Is there a gap in a qutrit chain with the moves 02 ↔ 20 and 12 ↔ 21?

Each site of an infinite chain has the states |0⟩, |1⟩, |2⟩, and H = Σhᵢ, where hᵢ acts on 2 consecutive sites as P₁ + P₂ + 2P₃, with orthogonal projectors on
P₁: 3|02⟩ − 2|20⟩
P₂: 3|12⟩ − |21⟩
P₃: the span of |01⟩, |10⟩, |11⟩
Bound Δ, the infimum of the positive spectrum over all finite defects and domain walls between zero-energy states.

All bounds are rounded outwards (lower ones down, upper ones up). The percentage after “at least” comes from the printed bounds, and is rounded down.

The moves conserve the counts N(1) and N(2). Up to period 3, the repeating patterns on which no term acts are 0 and 2.

Upper bounds. H maps a finite defect in such patterns only to other shapes and positions of it, and any positive level among these is at least Δ (z is the Bloch phase per step, tried at ±1). A search of hundreds of defects for low levels gave these examples:
- …000 1 000… cannot move. On it H = 4.
- …222 1 222… only hops, in steps of 1. On it 10H = 10 − 3z − 3z⁻¹. At z = 1 this is 2/5.
- …000 2 000… only hops, in steps of 1. On it 13H = 13 − 6z − 6z⁻¹. At z = 1 this is 1/13.

On 3 sites, h₁+h₂ splits the strings on which it acts into connected classes:
001 (and 1 more with this spectrum): 2
002 020 200 (and 1 more with this spectrum): [[9,−6,0], [−6,13,−6], [0,−6,4]]/13, eigenvalues 0, 7/13, 19/13
010 (and 4 more with this spectrum): 4
012 021 201: [[377,−39,0], [−39,103,−60], [0,−60,300]]/130, characteristic polynomial 130x³ − 780x² + 1367x − 582, eigenvalues 0.626, 2.42, 2.95
102 120 210: [[350,−60,0], [−60,157,−39], [0,−39,273]]/130, characteristic polynomial (x − 1)(65x² − 325x + 399), eigenvalues 1, 2.17, 2.83
112 121 211: [[29,−3,0], [−3,10,−3], [0,−3,21]]/10, characteristic polynomial 100x³ − 600x² + 1091x − 564, eigenvalues 0.882, 2.17, 2.95
122 212 221: [[9,−3,0], [−3,10,−3], [0,−3,1]]/10, eigenvalues 0, 7/10, 13/10

Lower bounds. Let εₘ be the least nonzero level of m consecutive terms with open ends. Terms more than 1 apart commute, so their products are ≥ 0, and ‖h‖ ≤ 2. Squaring the block and adding its translates, as Knabe did, then gives Δ ≥ (mεₘ − 2)/(m − 1), which no length below makes positive. A semidefinite program also finds a γ for which H² − γH splits into positive m-term pieces and positive distant products, so Δ ≥ γ.
m | largest matrix | εₘ ≥ | in the class of | unknowns in the program | γ | seconds
2 | 3 | 7/13 | 002 | 5 | 0.0769230 | 0.05
3 | 6 | 0.3472 | 0002 | – | not run | 0.02
4 | 10 | 0.2422 | 01222 | – | not run | 0.05
5 | 20 | 0.1888 | 012222 | – | not run | 0.1
6 | 35 | 0.1583 | 0122222 | – | not run | 0.2
7 | 70 | 0.1390 | 01222222 | – | not run | 0.5

A short certificate, checked exactly, is M = {h₁,h₂} + ΣᵢΣ_P aᵢ(P) g(P) Pᵢ ≥ 0, where h = Σg(P) P:
projector | g | a₁, a₂ | g − Σa
P₁ | 1 | 6/13, 6/13 | 1/13
P₂ | 1 | 1/2, 11/26 | 1/13
P₃ | 2 | 1/2, 37/26 | 1/13
The anticommutators have total weight 1 at distance 1, as in H², and farther terms commute and have products ≥ 0. So the translates of M add up to at most H² − (1/13)H, and Δ ≥ 1/13. On each class of connected states on which a term acts, M is
001: 37/13
002 020 200 (and 1 more with this spectrum): [[54,−90,36], [−90,150,−60], [36,−60,24]]/169, eigenvalues 0 (×2), 228/169
010 (and 4 more with this spectrum): 154/13
012 021 201: [[16835,−3159,468], [−3159,1691,−3996], [468,−3996,14260]]/3380, eigenvalues 0.00698, 4.37, 5.33
100: 1
102 120 210: [[13820,−5244,468], [−5244,3873,−2847], [468,−2847,11141]]/3380, eigenvalues 0.303, 3.33, 4.90
112 121 211: [[6475,−1296,117], [−1296,874,−1014], [117,−1014,4285]]/1300, eigenvalues 0.270, 3.44, 5.24
122 212 221: [[585,−546,117], [−546,794,−204], [117,−204,55]]/1300, characteristic polynomial x(65000x² − 71700x + 7189), eigenvalues 0, 0.112, 0.992

The certificate meets the last defect's level, so Δ = 1/13 exactly. The level ε₇ exceeds Δ by at least 80%.